H in a tube of radius 1.5: a lower bound from the local energy, built term by term

An electron moves at distance r from a charge 1 fixed at the origin, and at distance ρ from the z axis. A hard wall confines it to ρ ≤ 1.5. E is the ground-state energy. In atomic units
  H = −∇²/2 + V, with V = −1/r.
A large variational calculation gives E ≈ 0.06925 (computed). The task is to prove a lower bound without a basis set.

The configurations are 0 ≤ ρ ≤ r with ρ ≤ 1.5. The lowest state is unique and has no nodes, so it is a function of r and ρ. With Δ = ∇²,
  |∇r|² = 1, |∇ρ|² = 1, ∇r·∇ρ = ρ/r, Δr = 2/r, Δρ = 1/ρ.

The local energy of φ = exp(−S) is
  W = Hφ/φ = V + ΔS/2 − |∇S|²/2.
For any state ψ of this form, integration by parts gives ⟨ψ|H − W|ψ⟩ = ∫|∇ψ − ψ∇φ/φ|²/2 ≥ 0, so E ≥ inf W (Barta's inequality). Here S must be finite inside the region. It may have cusps, but no kink across a surface, which would add a delta function to W. W is concave in the coefficients of S, so optimizing them is a convex problem with one constraint for each configuration, and only a few constraints are active. Adding a multiple of f to S changes W at the rate Δf/2 − ∇S·∇f. It can raise the best bound by at most its coefficient times the sum of these rates, weighted by the active constraints' Lagrange multipliers. Limits are for ε → 0⁺. Where W diverges, the constraint is that its leading coefficient is not negative, and the rates are those of that coefficient. The rates use the printed coefficients. Multipliers and optimized values are only computed. The multipliers add up to 1, apart from those where W diverges, and negligible ones are left out. “Proved” means that W ≥ the bound, with its denominators cleared, was verified rigorously for all configurations by Bernstein subdivision. Proved bounds are rounded down, and the gaps and their percentages come from the bounds and E as printed.

Start with S = αr + β ln(2.25 − ρ²), for which
  W = (α − 1)/r − α²/2 − 2β/(2.25 − ρ²) + 2αβρ²/(r(2.25 − ρ²)) − 2(β² + β)ρ²/(2.25 − ρ²)².
With β = −0.6 and α = 1, E ≥ −0.24 is proved, which leaves a gap of 0.31 to the computed E.
At the optimum, the active constraints are:
  (1) r = 0.87, ρ = 0.87 (perpendicular to the axis): multiplier 1
  (2) r = ε, ρ = 0 (at the origin, along the axis): εW → α − 1, multiplier 0.58
Constraint (1) lies on r = ρ, where
  W = (α − 1)/ρ − 8β/(9 − 4ρ²) − 32βρ²/(9 − 4ρ²)² − (α − 8βρ/(9 − 4ρ²))²/2.

Each new term comes from a scan of simple ones, with constants sized from the variational wave function. Every candidate in turn is added, with all the coefficients roughly optimized, and one is picked by how much of the gap it closes, with a penalty for a long Δf. The other candidates shown are sampled afterwards, favouring those that gain, but leaving out any that beat it or nearly tie. Pairs of the candidates shown are tried too, though some may be skipped. A pair is kept only if it looks clearly better than those tried that include the term picked and have no tiny coefficient. The search also tries dropping a term that it added earlier, or changing any constant in it. These tries are reported only when they are adopted.

Round 1. About 55 candidates are tried for a term γf, including these:
  f = ρ³/(0.3 + r)², Δf = 9ρ/(0.3 + r)² − 16ρ³/(r(0.3 + r)³) + 6ρ³/(0.3 + r)⁴.
  f = ρ³/r, Δf = 9ρ/r − 6ρ³/r³.
  f = rρ², Δf = 4r + 6ρ²/r. It makes ε²W → −2γ² at r = 1/ε + 1, ρ = 1, so γ = 0.
  f = ρ²/(3 + r²), Δf = 4/(3 + r²) − 14ρ²/(3 + r²)² + 8r²ρ²/(3 + r²)³.
  f = r²/(1 + r), Δf = 6/(1 + r) − 6r/(1 + r)² + 2r²/(1 + r)³.
  f = ln(2 + r² − ρ²), Δf = 2/(2 + r² − ρ²) − 4r²/(2 + r² − ρ²)² + 4ρ²/(2 + r² − ρ²)².
With all the coefficients optimized again:
  f | rates at (1), (2) | weighted sum | best γ | bound
  ρ³/(0.3 + r)² | −1.3, 0 | −1.3 | −0.20 | −0.05
  ρ³/r | −1.5, 0 | −1.5 | −0.14 | −0.05
  ρ²/(3 + r²) | −0.43, 0 | −0.43 | −0.66 | −0.02
  r²/(1 + r) | −0.24, 0 | −0.24 | −0.22 | −0.19
  ln(2 + r² − ρ²) | 0.5, 0 | 0.5 | 0.29 | −0.10
Some of their pairs, including the one that looked best, as γf + δg:
  f | g | best γ, δ | bound
  ρ²/(3 + r²) | r²/(1 + r) | −0.64, 0.10 | −0.01
  ρ³/(0.3 + r)² | r²/(1 + r) | −0.21, 0.070 | −0.04
  ρ²/(3 + r²) | ln(2 + r² − ρ²) | −0.45, 0.14 | 0.01
  r²/(1 + r) | ln(2 + r² − ρ²) | −0.36, 0.49 | 0.03
Keep r²/(1 + r) and ln(2 + r² − ρ²), so that S = αr + β ln(2.25 − ρ²) + γr²/(1 + r) + δ ln(2 + r² − ρ²).
With δ = 0.49, γ = −0.36, β = −0.964 and α = 1.063, E ≥ 0.03 is proved, which leaves a gap of 0.039.
At the optimum, the active constraints are:
  (1) r = 1.04, ρ = 0.38 (at 21° to the axis): multiplier 0.47
  (2) r = 0.32, ρ = 0.32 (perpendicular to the axis): multiplier 0.32
  (3) r = 1.15, ρ = 1.15 (perpendicular to the axis): multiplier 0.21

Round 2. About 50 candidates are tried for a term ηf, including these:
  f = ρ²/(1 + r²), Δf = 4/(1 + r²) − 14ρ²/(1 + r²)² + 8r²ρ²/(1 + r²)³.
  f = r², Δf = 6. It makes ε²W → −2η² at r = 1/ε, ρ = 0, so η = 0.
  f = r²/(3 + r²), Δf = −6(r² − 9)/(3 + r²)³.
  f = ρ³/r², Δf = 9ρ/r² − 10ρ³/r⁴.
  f = ρ⁴/(3 + r), Δf = 16ρ²/(3 + r) − 10ρ⁴/(r(3 + r)²) + 2ρ⁴/(3 + r)³.
  f = ρ⁴/r², Δf = 16ρ²/r² − 14ρ⁴/r⁴.
With all the coefficients optimized again:
  f | rates at (1), (2), (3) | weighted sum | best η | bound
  ρ²/(1 + r²) | 0.65, 0.63, −1.6 | 0.17 | 0.031 | 0.033
  r²/(3 + r²) | −0.11, 0.66, −0.89 | −0.027 | −0.50 | 0.044
  ρ³/r² | 1.2, −2.8, −3.6 | −1.1 | −0.0027 | 0.034
  ρ⁴/(3 + r) | 0.25, 0.19, −2.2 | −0.28 | −0.021 | 0.034
  ρ⁴/r² | 0.86, 0.23, −6.3 | −0.85 | −0.0054 | 0.033
Keep r²/(3 + r²), so that S = αr + β ln(2.25 − ρ²) + γr²/(1 + r) + δ ln(2 + r² − ρ²) + ηr²/(3 + r²).
With η = −0.5, δ = 0.51, γ = −0.004, β = −0.946 and α = 1.009, E ≥ 0.042 is proved, which leaves a gap of 0.027.

So far, S = 1.009r − 0.946 ln(2.25 − ρ²) − 0.004r²/(1 + r) + 0.51 ln(2 + r² − ρ²) − 0.5r²/(3 + r²)
gives E ≥ 0.042. The gap is 8.8% of the first one. Optimized, all the terms give 0.044, and leaving out one that was added earlier would give:
  without r²/(1 + r): 0.044
  without ln(2 + r² − ρ²): −0.18

The search went further. Those steps are left out, as each gained little or was not proved, but they did lead to a better bound. The best one proved is E ≥ 0.044, which leaves a gap of 0.025, and comes from
  S = 1.005r − 0.943 ln(2.25 − ρ²) + 0.5 ln(2 + r² − ρ²) − 0.49r²/(3 + r²) − 0.002ρ³/r².